The best order of 4 unequal ions on a ring

4 classical particles move on a circle of radius 1: 1 of kind A (charge q = 1), 2 of kind B (charge q = 4) and 1 of kind C (charge q = 6). A pair at chord distance r adds qq′/r. Find the order in the ground state, and enclose its energy E₀.

Bounds, including the cost of other orders, are rounded outwards (lower ones down, upper ones up), and the closest rival's energy down and its slack up. Percentages come from the printed bounds.

Clusters first. Each pair is best off diametrically opposite, which gives AB 2 × 2, AC 1 × 3, BB 1 × 8, BC 2 × 12. So E₀ ≥ 39. The sum of a triple's three such pair energies has the minimum (certified as below) ABB 13.321 (×1), ABC 18.665 (×2), BBC 36.823 (×1). Each pair lies in 2 triples, and dividing the total by 2 gives E₀ ≥ 43.73.

In a fixed cyclic order a pair's angle θ stays between 0 and 2π, and with r = 2 sin(θ/2) its energy has a second derivative of at least (1/8)qq′. Under shifts δ with Σqδ = 0, the pairs' Taylor terms ½ × (1/8)qq′(δ − δ′)² add up to (15/16)Σqδ², as Σq = 15. So trial angles with net torques G (per radian) bound their whole order by E ≥ E_trial − Σ (4/15)G²/q. Take ABBC at 0, 68, 166, 280 degrees. For each later particle, a row gives the distance, the pair energy and the torque on that particle, each calculated from the angles.
A₁ | 1.118, 3.57658, 2.651 | 1.985, 2.01502, 0.124 | 1.286, 4.66717, −2.781
B₂ | 1.509, 10.6001, 4.607 | 1.923, 12.48359, −1.79
B₃ | 1.677, 14.30836, 4.646
particle | G | slack
A₁ | 0.006 | 9.6×10⁻⁶
B₂ | −0.166 | 0.0018
B₃ | 0.085 | 0.00048
C₄ | 0.075 | 0.00025
The rows' pair energies sum to 10.25877 + 23.08369 + 14.30836. The minimum for ABBC is therefore in [47.6482, 47.6509].

trial for ABBC | lower | upper | gap/E₀
equal spacing | 45.6 | 49.4 | 8.0%
equilibrium rounded to 5° | 47.600 | 47.674 | 0.16%
equilibrium rounded to 1° | 47.6482 | 47.6509 | 0.0057%
equilibrium rounded to 0.1° | 47.6497784 | 47.6497849 | 1.4×10⁻⁵%
Measured from the final upper bound, the cluster bounds leave 18% and 8.2%.

The closest rival, ABCB, taken at 0, 66, 180, 294, has the torques 0, 0.131, 0, −0.131, so it can't go below its energy less its slack, 47.7181 − 0.0023 = 47.7158. Certifying all 2 orders (up to rotation and reflection) at their equilibria, in interval arithmetic, took under 0.01 s.
rank | order | spacings, each to the nearest degree | E, at least
1 | ABBC | 68, 99, 114, 80 | 47.6497819
2 | ABCB | 66, 114, 114, 66 | 47.7171
The first equilibrium's energy is at most 47.6497820. So 47.6497819 ≤ E₀ ≤ 47.6497820, and the ground state is ABBC. Any inequivalent order costs at least 0.067 more, about 0.14% of E₀.